Local energies for hard-core bosons on a graph of seven sites and 13 bonds

The bonds ⟨ij⟩ are 1–2, 1–3, 1–4, 2–3, 2–4, 3–5, 3–6, 4–5, 4–6, 4–7, 5–6, 5–7, 6–7. N bosons, at most one to a site, have H = Σ [V nᵢnⱼ − t(bᵢ†bⱼ + bⱼ†bᵢ)]. Enclose the lowest eigenvalue E₀ for
  (a) N = 5; t = 3 on 1–2, 4–5, 4–6 and 2 elsewhere; V = −1 on 3–5, 3–6, 4 on 1–2, 1–3, 2–3, 4–5, 4–6 and 6 elsewhere
  (b) N = 5; t = 3 on 1–4, 2–4 and 1 elsewhere; V = 1 on 1–3, 2–3, −1 on 1–4, 2–4, 4–7, 5–6 and −2 elsewhere

Bounds are rounded outwards (lower ones down, upper ones up). Percentages come from the rounded numbers as printed.

(a) No off-diagonal element is positive, so by Perron–Frobenius some ground state is nonnegative and has every symmetry. Up to the site permutations (1 2) and (5 6), the amplitudes (with their weights) are ψ₁ on 1111100 (2), ψ₂ on 1111001 (1), ψ₃ on 1110110 (1), ψ₄ on 1110101 (2), ψ₅ on 1101110 (1), ψ₆ on 1101101 (2), ψ₇ on 1100111 (1), ψ₈ on 1011110 (2), ψ₉ on 1011101 (4), ψ₁₀ on 1010111 (2), ψ₁₁ on 1001111 (2), ψ₁₂ on 0011111 (1). The weight w counts the configurations that share an amplitude. H is symmetric for the squared norm Σ wψ², and ⟨H⟩ = Σ wψ(Hψ)/Σ wψ². On the amplitudes, H acts as
  (Hψ)₁ = 25ψ₁ − 2ψ₂ − 3ψ₃ − 2ψ₄ − 2ψ₅
  (Hψ)₂ = −4ψ₁ + 30ψ₂ − 6ψ₄ − 4ψ₆
  (Hψ)₃ = −6ψ₁ + 16ψ₃ − 4ψ₄ − 4ψ₈
  (Hψ)₄ = −2ψ₁ − 3ψ₂ − 2ψ₃ + 15ψ₄ − 2ψ₇ − 4ψ₉
  (Hψ)₅ = −4ψ₁ + 30ψ₅ − 4ψ₆ − 2ψ₇ − 4ψ₈
  (Hψ)₆ = −2ψ₂ − 2ψ₅ + 30ψ₆ − 3ψ₇ − 4ψ₉
  (Hψ)₇ = −4ψ₄ − 2ψ₅ − 6ψ₆ + 22ψ₇ − 4ψ₁₀ − 4ψ₁₁
  (Hψ)₈ = −2ψ₃ − 2ψ₅ + 19ψ₈ − 4ψ₉ − 2ψ₁₀
  (Hψ)₉ = −2ψ₄ − 2ψ₆ − 2ψ₈ + 20ψ₉ − 3ψ₁₀ − 2ψ₁₁
  (Hψ)₁₀ = −2ψ₇ − 2ψ₈ − 6ψ₉ + 17ψ₁₀ − 2ψ₁₂
  (Hψ)₁₁ = −2ψ₇ − 4ψ₉ + 35ψ₁₁ − 2ψ₁₂
  (Hψ)₁₂ = −4ψ₁₀ − 4ψ₁₁ + 30ψ₁₂
The row sums are 16, 16, 2, 2, 16, 19, 2, 9, 9, 5, 27, 22, so E₀ ≥ 2 (Gershgorin).

For any positive ψ, the lowest level is a weighted average of the entry-by-entry ratios Hψ/ψ, as the overlap of ψ with that nonnegative ground state shows. So the least ratio is a lower bound (Barta), while ⟨H⟩ is an upper bound. ψ = (2, 2, 5, 5, 2, 2, 4, 3, 3, 4, 1, 1) gives Hψ = (17, 14, 36, 35, 24, 28, 32, 23, 26, 34, 13, 10), with ratios of about 8.5, 7, 7.2, 7, 12, 14, 8, 7.67, 8.67, 8.5, 13, 10. The least gives E₀ ≥ 7, and ⟨H⟩ = (68 + 28 + 180 + 350 + 48 + 112 + 128 + 138 + 312 + 272 + 26 + 10)/(8 + 4 + 25 + 50 + 4 + 8 + 16 + 18 + 36 + 32 + 2 + 1) = 418/51 ≤ 8.1961.

ψ = (6, 6, 16, 15, 5, 4, 10, 8, 7, 9, 2, 2) gives Hψ = (50, 50, 128, 115, 58, 40, 82, 64, 55, 71, 18, 16), with ratios of about 8.33, 8.33, 8, 7.67, 11.6, 10, 8.2, 8, 7.86, 7.89, 9, 8. The least gives E₀ ≥ 23/3 ≥ 7.6666, and ⟨H⟩ = (600 + 300 + 2048 + 3450 + 290 + 320 + 820 + 1024 + 1540 + 1278 + 72 + 32)/(72 + 36 + 256 + 450 + 25 + 32 + 100 + 128 + 196 + 162 + 8 + 4) ≤ 8.0150.

Hence 7.6666 ≤ E₀ ≤ 8.0150, a gap of 4.4% of the trial energy's depth below the best unsymmetrized configuration (at 16). Numerically (uncertified) E₀ ≈ 7.9919, so the lower bound has 93% of the slack.

(b) Now
  (Hψ)₁ = −7ψ₁ − ψ₂ − ψ₃ − ψ₄ − ψ₅
  (Hψ)₂ = −2ψ₁ − 3ψ₂ − 2ψ₄ − 2ψ₆
  (Hψ)₃ = −2ψ₁ − 5ψ₃ − 2ψ₄ − 6ψ₈
  (Hψ)₄ = −ψ₁ − ψ₂ − ψ₃ − 5ψ₄ − ψ₇ − 6ψ₉
  (Hψ)₅ = −2ψ₁ − 9ψ₅ − 2ψ₆ − ψ₇ − 2ψ₈
  (Hψ)₆ = −ψ₂ − ψ₅ − 10ψ₆ − ψ₇ − 2ψ₉
  (Hψ)₇ = −2ψ₄ − ψ₅ − 2ψ₆ − 7ψ₇ − 2ψ₁₀ − 6ψ₁₁
  (Hψ)₈ = −3ψ₃ − ψ₅ − 10ψ₈ − 2ψ₉ − ψ₁₀
  (Hψ)₉ = −3ψ₄ − ψ₆ − ψ₈ − 9ψ₉ − ψ₁₀ − ψ₁₁
  (Hψ)₁₀ = −ψ₇ − ψ₈ − 2ψ₉ − 9ψ₁₀ − 3ψ₁₂
  (Hψ)₁₁ = −3ψ₇ − 2ψ₉ − 12ψ₁₁ − ψ₁₂
  (Hψ)₁₂ = −6ψ₁₀ − 2ψ₁₁ − 14ψ₁₂
The row sums are −11, −9, −15, −15, −16, −15, −20, −17, −16, −16, −18, −22, so E₀ ≥ −22.

ψ = (1, 1, 1, 1, 1, 1, 2, 1, 1, 2, 2, 4) gives Hψ = (−11, −9, −15, −16, −17, −16, −35, −18, −18, −35, −36, −72), with ratios −11, −9, −15, −16, −17, −16, −17.5, −18, −18, −17.5, −18, −18. The least gives E₀ ≥ −18, and ⟨H⟩ = (−22 − 9 − 15 − 32 − 17 − 32 − 70 − 36 − 72 − 140 − 144 − 288)/(2 + 1 + 1 + 2 + 1 + 2 + 4 + 2 + 4 + 8 + 8 + 16) = −877/51 ≤ −17.1960.

ψ = (4, 4, 9, 11, 11, 10, 32, 14, 15, 36, 36, 78) gives Hψ = (−63, −62, −159, −194, −187, −177, −565, −244, −264, −634, −636, −1380), with ratios of about −15.75, −15.5, −17.67, −17.64, −17, −17.7, −17.66, −17.43, −17.6, −17.61, −17.67, −17.69. The least gives E₀ ≥ −177/10 = −17.7, and ⟨H⟩ = (−504 − 248 − 1431 − 4268 − 2057 − 3540 − 18080 − 6832 − 15840 − 45648 − 45792 − 107640)/(32 + 16 + 81 + 242 + 121 + 200 + 1024 + 392 + 900 + 2592 + 2592 + 6084) ≤ −17.6435.

Hence −17.7 ≤ E₀ ≤ −17.6435, a gap of 1.6% of the trial energy's depth below the best unsymmetrized configuration (at −14). Numerically E₀ ≈ −17.6466, so the lower bound has 95% of the slack.